Spin conditions in density-matrix bounds: TiC, (6e, 9o)

The bond length is set to 1.66 Å. H is the Coulomb Hamiltonian of 6 electrons in the 9 natural orbitals of a CASSCF/def2-TZVP solution, averaged equally over ³A₁ and ¹A₁, with 11 inner orbitals (7 a₁, 2 b₁, 2 b₂) kept full. This finite model is defined by its integrals in double precision, and its lower bounds say nothing about the continuum.

Orbitals (C2v labels; main atomic weights; outer means beyond the valence shells):
1 (b₁), 2 (b₂): π; C 2p 51%, Ti 3d 48%
3 (a₁): σ; C 2p 38%, Ti 4s 38%
4 (a₁): mixed σ; Ti 4s 48%, Ti 3d 28%
5 (b₁), 6 (b₂): π*; Ti 3d 50%, C 2p 48%
7 (a₁): σ*; Ti 3d 49%, C 2p 41%
8 (a₁), 9 (a₂): outer C dδ

The determinant Φ with occupations |221100000⟩ and unpaired spins up lies at −886.0284 hartree. E is H's lowest triplet eigenvalue, in millihartree (mEh) from there, and −E will be called the correlation energy. How much does each way of imposing the spin tighten the lower bound, and can the bounds order the triplet and the singlet of this H?

Energy bounds are rounded outwards (lower ones down, upper ones up). The gaps and percentages that follow come from the printed numbers.

⟨H⟩ is linear in the one- and two-electron density matrices (the moments), so its minimum under conditions that every state obeys is a lower bound, here certified in interval arithmetic. The minimizing moments are called the optimum. With annihilators a, occupations n = a†a and their total N, ⟨B†B⟩ ≥ 0 for any linear combination B of monomials aa (D), a†a† (Q) or a†a (G). For aaa (T1) or a†aa (T2), the three-electron terms cancel in ⟨B†B + BB†⟩ ≥ 0. T2′ is ⟨B†B + CC†⟩ ≥ 0, where C is of type a†aa and B adds single annihilators to it.

Full CI (834 ³A₁ functions) gives a state Ψ with the leading weights |221100000⟩ 0.868, |111111000⟩ 0.028, |021120000⟩ 0.024, |201102000⟩ 0.024, |121010100⟩ 0.0086, |211001100⟩ 0.0086 and occupations 1.880, 1.880, 0.980, 0.977, 0.114, 0.114, 0.046, 0.004, 0.004. Ψ proves E ≤ −160.55 and is numerically exact, so a lower bound's gap to that is its own slack. The lowest singlet (¹A₁, led by |222000000⟩ 0.583, |220200000⟩ 0.267) is at most −155.76, the lowest quintet (⁵A₁, led by |121110000⟩ 0.456, |211101000⟩ 0.456) is at most −20.5 and the lowest septet (⁷A₁, led by |111111000⟩ 0.945, |110111100⟩ 0.030) is at most 126.4.

With only ⟨X(N − 6)⟩ = 0, for X = 1 or a†a, every spin is admitted. ⟨X(S_z − 1)⟩ = 0 admits every S ≥ 1. ⟨S²⟩ = 2 on spin-averaged moments admits mixtures, such as 2/3 singlet and 1/3 quintet (2/3×0 + 1/3×6 = 2). Those trial states give 2/3×(−155.76) + 1/3×(−20.5) ≈ −110.7, which is above E, so this mixture does no harm. One can also fix ⟨S²⟩ together with any S_z of the triplet. In the top component, S_z = 1, which is Ψ's and has 4 ↑ and 2 ↓ electrons, ⟨S₋S₊⟩ = 2 − 1×2 = 0, so ⟨XS₊⟩ = 0 as well.

Lower bounds on E, with gaps over the correlation energy (– was not run):
imposed | moments | DQG | DQG+T1 | DQG+T1+T2′ | seconds | ⟨S²⟩ at DQG
no spin | 498 | −182.0 (13%) | −176.54 (10%) | −163.74 (2.0%) | 0.3/0.5/4.3 | 2.32
S², averaged | 498 | −181.8 (13%) | −175.88 (9.5%) | −163.71 (2.0%) | 0.2/0.6/5.0 | 2.00
S_z = 1 alone | 1,279 | −172.66 (7.5%) | −170.08 (5.9%) | – | 2.5/4.0 | 2.05
S², S_z = 0 | 1,279 | −181.7 (13%) | −175.10 (9.1%) | – | 2.0/3.4 | 2.00
S², S_z = 1, S₊ | 1,279 | −172.47 (7.4%) | −170.03 (5.9%) | −162.92 (1.5%) | 2.2/5.5/32 | 2.00

The top component closes 44% of the averaged DQG gap.

With S_z = 1 alone, the DQG optimum breaks ⟨XS₊⟩ = 0 for X = a†₃↓a₃↑.
term of XS₊ | Ψ | that optimum
a†₁↑a†₃↓a₃↑a₁↓ | −0.001 | 0.001
a†₂↑a†₃↓a₃↑a₂↓ | −0.001 | 0.001
n₃↓ − n₃↑n₃↓ | 0.001 | 0.009
a†₃↓a†₄↑a₄↓a₃↑ | 0.000 | 0.004
a†₃↓a†₅↑a₅↓a₃↑ | 0.000 | 0.002
a†₃↓a†₆↑a₆↓a₃↑ | 0.000 | 0.002
a†₃↓a†₇↑a₇↓a₃↑ | 0.000 | −0.001
a†₃↓a†₈↑a₈↓a₃↑ | 0.000 | 0.000
a†₃↓a†₉↑a₉↓a₃↑ | 0.000 | 0.000
sum | −0.001 (0 before rounding) | 0.018

Even in the top component, the DQG optimum violates T1, for example on orbitals 1 [π] and 5 [π*]. For B = a₅↑a₁↓a₁↑ (braces are anticommutators), {B†, B} = n₁↑n₁↓n₅↑ + (1−n₁↑)(1−n₁↓)(1−n₅↑) = 1 − n₁↑ − n₁↓ − n₅↑ + n₁↑n₁↓ + n₁↑n₅↑ + n₁↓n₅↑ has the mean 0.003 in Ψ, but −0.004 in that optimum. Alone, this inequality gives E ≥ −172.43, closing 0.3% of the gap.

There too, the DQG optimum violates T2, for example on orbitals 1 [π], 3 [σ], 4 [mixed σ], 5 [π*] and 7 [σ*]. Take B₁ = a†₄↑a₁↓a₁↑, B₂ = a†₃↑a₁↓a₁↑ and B₃ = a†₇↑a₅↑a₁↓.
rounded mean of | Ψ | DQG
{B₁†, B₁} = n₁↑n₁↓(1−n₄↑) + (1−n₁↑)(1−n₁↓)n₄↑ = n₄↑ + n₁↑n₁↓ − n₁↑n₄↑ − n₁↓n₄↑ | 0.0423 | 0.0464
{B₂†, B₂} = n₁↑n₁↓(1−n₃↑) + (1−n₁↑)(1−n₁↓)n₃↑ | 0.0403 | 0.0451
{B₃†, B₃} = n₁↓n₅↑(1−n₇↑) + (1−n₁↓)(1−n₅↑)n₇↑ | 0.0262 | 0.0264
{B₁†, B₂} = −[n₁↑n₁↓ − (1−n₁↑)(1−n₁↓)]a†₃↑a₄↑ = (1 − n₁↑ − n₁↓)a†₃↑a₄↑ | 0.0065 | 0.0036
{B₁†, B₃} = −[n₁↓ + (1−n₁↓)]a†₁↑a†₇↑a₅↑a₄↑ = −a†₁↑a†₇↑a₅↑a₄↑ | −0.0227 | −0.0291
{B₂†, B₃} = −[n₁↓ + (1−n₁↓)]a†₁↑a†₇↑a₅↑a₃↑ = −a†₁↑a†₇↑a₅↑a₃↑ | −0.0226 | −0.0285
For B = B₁ + B₂ + 2B₃, the last column gives ⟨B†B + BB†⟩ = 0.0464 + 0.0451 + 4×0.0264 + 2×0.0036 − 4×0.0291 − 4×0.0285 = −0.0261, against 0.0192 in Ψ. Alone, this 3×3 block gives E ≥ −172.43, closing 0.3% of the gap.

With averaged moments, the DQG optimum violates T1, for example on orbitals 1 [π] and 5 [π*]. For B = a₅↑a₁↓a₁↑, {B†, B} = n₁↑n₁↓n₅↑ + (1−n₁↑)(1−n₁↓)(1−n₅↑) = 1 − n₁↑ − n₁↓ − n₅↑ + n₁↑n₁↓ + n₁↑n₅↑ + n₁↓n₅↑ has the mean 0.003 in the averaged Ψ, but −0.012 in that optimum.

The singlet is bounded with averaged moments and ⟨S²⟩ = 0. With the top component's bounds and the two trial energies, that encloses its height above the triplet.
conditions | singlet ≥ | at least | at most
DQG | −174.92 | −174.92 − (−160.55) = −14.37 | −155.76 − (−172.47) = 16.71
DQG+T1 | −171.32 | −171.32 − (−160.55) = −10.77 | −155.76 − (−170.03) = 14.27
DQG+T1+T2′ | −158.79 | −158.79 − (−160.55) = 1.76 | −155.76 − (−162.92) = 7.16
DQG+T1+T2′ proves that the triplet is the lower of the two in these orbitals.